Bottom of the lowest band, from local energies, in a face-centred cubic lattice with space group Fm3̄m

A particle in the infinite continuum has H = −∇² + V, where

V = −15 C₁ − 3 C₂
C₁ = cos x cos y cos z
C₂ = cos 4x + cos 4y + cos 4z

Lengths are in units of a/2π and energies of (2πħ/a)²/2m, for a cube of side a. Reciprocal vectors G = (h, j, l) have integer entries that are all even or all odd, and |G|² = h² + j² + l². Bound the least energy E₀, which is measured from V's mean. “+ cyclic” adds the two images, under x → y → z → x, of all the terms before it in its sum.

Bounds are rounded outwards (lower ones down, upper ones up). Percentages come from the printed numbers.

Term by term, V ≥ v = −(15×1 + 3×3) = −24. To improve on E₀ ≥ −24, write H = (∇ + ∇S)†·(∇ + ∇S) + ε, with S real and periodic. Here ε = V + ∇²S − |∇S|² is the local energy of exp(−S). The first term is nonnegative and annihilates exp(−S), so min ε ≤ E₀ ≤ max ε (Barta).

Build S from C₁ and C₂. Each symmetrized wave C below has −∇²C = tC, so its coefficient in ∇Cᵢ·∇Cⱼ is that in CᵢCⱼ times (tᵢ + tⱼ − t)/2.

wave | t | size at most
C₁ | 3 | 1
C₂ | 16 | 3
C₃ = cos 2x + cos 2y + cos 2z | 4 | 3
C₄ = cos(2x + 2y) + cos(2x − 2y) + cyclic | 8 | 6
C₅ = cos 3x cos y cos z + cyclic | 11 | 3
C₆ = cos 2x cos 2y cos 2z | 12 | 1
C₇ = cos 5x cos y cos z + cyclic | 27 | 3
C₈ = cos(4x + 4y) + cos(4x − 4y) + cyclic | 32 | 6
C₉ = cos 8x + cos 8y + cos 8z | 64 | 3

C₁² = 1/8 + (1/8) C₃ + (1/16) C₄ + (1/8) C₆, so |∇C₁|² = 3/8 + (1/8) C₃ − (1/16) C₄ − (3/8) C₆
C₁C₂ = (1/2) C₅ + (1/2) C₇, so ∇C₁·∇C₂ = 2 C₅ − 2 C₇
C₂² = 3/2 + C₈ + (1/2) C₉, so |∇C₂|² = 24 − 8 C₉

For S = s₁C₁ + s₂C₂, ε has mean −0.375 s₁² − 24 s₂², and its terms include C₁ times −15 − 3 s₁ and C₂ times −3 − 16 s₂.

The coefficients −5 and −0.1875 would make ∇²S cancel V. Tuned for a term-by-term estimate, S = −0.19 C₂ gives
ε = −0.8664 − 15 C₁ + 0.04 C₂ + 0.2888 C₉.
The waves add up to at most 15.987 in size, so E₀ ≥ −16.86.

Tuned for the true minimum, S = −2.7 C₁ − 0.11 C₂ gives
ε = −3.02415 − 6.9 C₁ − 1.24 C₂ − 0.91125 C₃ + 0.455625 C₄ − 1.188 C₅ + 2.73375 C₆ + 1.188 C₇ + 0.0968 C₉.
At (0, 0, π/2), ε ≈ −11.01, and subdivision proves −11.29 ≤ ε ≤ 5.2 everywhere.

Since min ε is concave in S, it can be maximized numerically, and then proved by subdivision. The listed waves join S in order of their terms' sizes in the last ε above. The shortfall is measured from the upper end of −9.905 ≤ E₀ ≤ −9.904, which Ritz's method and a Schur complement give in 814 fully symmetric functions (the ground state is positive, so it has that symmetry).

waves in S | rounded coefficients of C₁, C₂ | E₀ ≥ | relative shortfall | time
C₁ and C₂ | −2.7, −0.11 | −11.26 | 14% | 0.4 s
+ C₅, C₇ | −3.2, −0.18 | −10.31 | 4.1% | 0.6 s
+ C₃, C₄, C₆ | −2.0, −0.06 | −10.05 | 1.5% | 0.6 s

The dual of the first row minimizes the energy over densities subject only to the uncertainty relation ⟨−∇²⟩ ≥ (9/4) ⟨C₁⟩²/⟨3/8 + (1/8) C₃ − (1/16) C₄ − (3/8) C₆⟩ and those for other mixtures of C₁ and C₂. These means are uncertified:

mean of | relaxed density | ground state
C₁ | 0.76 | 0.81
C₂ | 1.4 | 1.1
−∇² | 4.4 | 5.5

Second-order perturbation theory gives −15²×(1/8)/3 − 3²×(3/2)/16 ≈ −10.22, which is provably too low, by about 3.2% of |E₀|.